Counting the levels of a rounded cone

In the continuum in three dimensions, H = −∇² + V(r) (ħ = 1, mass ½), with V(r) = 0.2√(1 + r²). For E = 3, 2.5 and 1.9, limit the number N(ℓ) of levels below E with angular momentum ℓ, and the total Σ(2ℓ + 1)N(ℓ).

Limits and their constants are rounded outwards to the digits shown (lower ones down, upper ones up), before being turned into whole counts. The tables' limits and the percentages come from the printed numbers.

In t = ln r, N(ℓ) counts the levels of −d²/dt² − q below −λ², where λ = ℓ + ½ and q = r²(E − V). At E = 3, q = 3r² − 0.2r²√(1 + r²), which peaks at r ≈ 10 and vanishes at 15.0. As q ≤ 99.01 ≤ 10.5², only ℓ ≤ 9 can count (Hardy). Each nodal interval needs its own share of ∫q₊^p dt, where q₊ = max(q, 0) (Bargmann for p = 1, otherwise Glaser–Martin–Grosse–Thirring):
∫q₊ dt ≈ 111.07, times 1/2, gives N ≤ 55.54/λ
∫q₊² dt ≈ 7427.1, times 3/16, gives N ≤ 1393/λ³
∫q₊⁴ dt ≈ 5.0269×10⁷, times 945/8192, gives N ≤ 5799000/λ⁷
∫√q₊ dt ≈ 17.168, times 2/π, gives N ≤ 10.93, as V is monotonic (Calogero–Cohn)
Solvable wells in t, with y ∝ r^b, give both limits. Morse's c + A(2y − y²) has ⌈(√A − √(λ² − c))/|b| − ½⌉ levels. A negative count means none. Interval arithmetic proves:
(a) Aimed at ℓ = 0, y = (r/10)² allows q ≥ 98(2y − y²), so N ≥ ⌈4.449 − λ/2⌉.
(b) Aimed at ℓ = 0, y = (r/10)^(3/2) allows q ≤ 100(2y − y²), so N ≤ ⌈37/6 − 2λ/3⌉.
The table has the three integral limits that depend on λ, which are to be rounded down, and the lettered ones, which are to be rounded up. Then come the range that all the limits prove, Calogero and Cohn's included, and the true N from a validated node count.
ℓ | p=1 | p=2 | p=4 | (a) | (b) | proved | N
0 | 111.1 | 11200 | 743000000 | 4.19 | 5.84 | 5–6 | 5
1 | 37.1 | 413 | 340000 | 3.69 | 5.17 | 4–6 | 5
2 | 22.3 | 89.2 | 9510 | 3.19 | 4.50 | 4–5 | 4
3 | 15.9 | 32.5 | 902 | 2.69 | 3.84 | 3–4 | 4
4 | 12.4 | 15.3 | 156 | 2.19 | 3.17 | 3–4 | 3
5 | 10.1 | 8.38 | 38.1 | 1.69 | 2.50 | 2–3 | 3
6 | 8.55 | 5.08 | 11.9 | 1.19 | 1.84 | 2 | 2
7 | 7.41 | 3.31 | 4.35 | 0.69 | 1.17 | 1–2 | 1
8 | 6.54 | 2.27 | 1.81 | 0.19 | 0.50 | 1 | 1
9 | 5.85 | 1.63 | 0.84 | −0.31 | −0.16 | 0 | 0
The total, 186, is bracketed by 5 + 12 + 20 + 21 + 27 + 22 + 26 + 15 + 17 = 165 and 6 + 18 + 25 + 28 + 36 + 33 + 26 + 30 + 17 = 219. For ℓ ≤ 9, Bargmann alone allows 1061, and all the integrals 465. Numerically, as λ rises from ½, N drops at λ ≈ 1.88, 3.74, 5.55, 7.33 and 9.08. These have Σλ ≈ 27.58 and Σλ³ ≈ 1372, which are 50% and 98% of their Lieb–Thirring limits, 55.54 and 1393.

At E = 2.5, q = 2.5r² − 0.2r²√(1 + r²), which peaks at r ≈ 8.3 and vanishes at 12.5. As q ≤ 57.05 ≤ 8.5², only ℓ ≤ 7 can count. The integrals are about 63.921, 2463.2, 5534800 and 13.015, so N ≤ 31.97/λ, 461.9/λ³, 638500/λ⁷ and 8.29.
(a) Aimed at ℓ = 0, y = (r/8.3)² allows q ≥ 57(2y − y²), so N ≥ ⌈3.274 − λ/2⌉.
(b) Aimed at ℓ = 0, y = (r/8.3)^(3/2) allows q ≤ 0.05 + 57(2y − y²), so N ≤ ⌈4.534 − 2√(λ² − 0.05)/3⌉.
ℓ | p=1 | p=2 | p=4 | (a) | (b) | proved | N
0 | 63.94 | 3700 | 81800000 | 3.02 | 4.24 | 4–5 | 4
1 | 21.4 | 137 | 37400 | 2.52 | 3.55 | 3–4 | 3
2 | 12.8 | 29.6 | 1050 | 2.02 | 2.88 | 3 | 3
3 | 9.14 | 10.8 | 99.3 | 1.52 | 2.21 | 2–3 | 2
4 | 7.11 | 5.07 | 17.1 | 1.02 | 1.54 | 2 | 2
5 | 5.82 | 2.78 | 4.20 | 0.52 | 0.88 | 1 | 1
6 | 4.92 | 1.69 | 1.31 | 0.02 | 0.21 | 1 | 1
7 | 4.27 | 1.10 | 0.48 | −0.48 | −0.46 | 0 | 0
The total, 84, is bracketed by 4 + 9 + 15 + 14 + 18 + 11 + 13 = 84 and 5 + 12 + 15 + 21 + 18 + 11 + 13 = 95.

At E = 1.9, q = 1.9r² − 0.2r²√(1 + r²), which peaks at r ≈ 6.3 and vanishes at 9.45. As q ≤ 24.78 ≤ 5.5², only ℓ ≤ 4 can count. The integrals are about 27.696, 463.72, 196620 and 8.5546, so N ≤ 13.85/λ, 86.95/λ³, 22690/λ⁷ and 5.45.
(a) Aimed at ℓ = 0, y = (r/6.3)² allows q ≥ 24(2y − y²), so N ≥ ⌈1.949 − λ/2⌉.
(b) Aimed at ℓ = 0, y = (r/6.3)^(3/2) allows q ≤ 25(2y − y²), so N ≤ ⌈17/6 − 2λ/3⌉.
ℓ | p=1 | p=2 | p=4 | (a) | (b) | proved | N
0 | 27.7 | 696 | 2910000 | 1.69 | 2.50 | 2–3 | 2
1 | 9.24 | 25.8 | 1330 | 1.19 | 1.84 | 2 | 2
2 | 5.54 | 5.57 | 37.2 | 0.69 | 1.17 | 1–2 | 1
3 | 3.96 | 2.03 | 3.53 | 0.19 | 0.50 | 1 | 1
4 | 3.08 | 0.96 | 0.61 | −0.31 | −0.16 | 0 | 0
The total, 20, is bracketed by 2 + 6 + 5 + 7 = 20 and 3 + 6 + 10 + 7 = 26.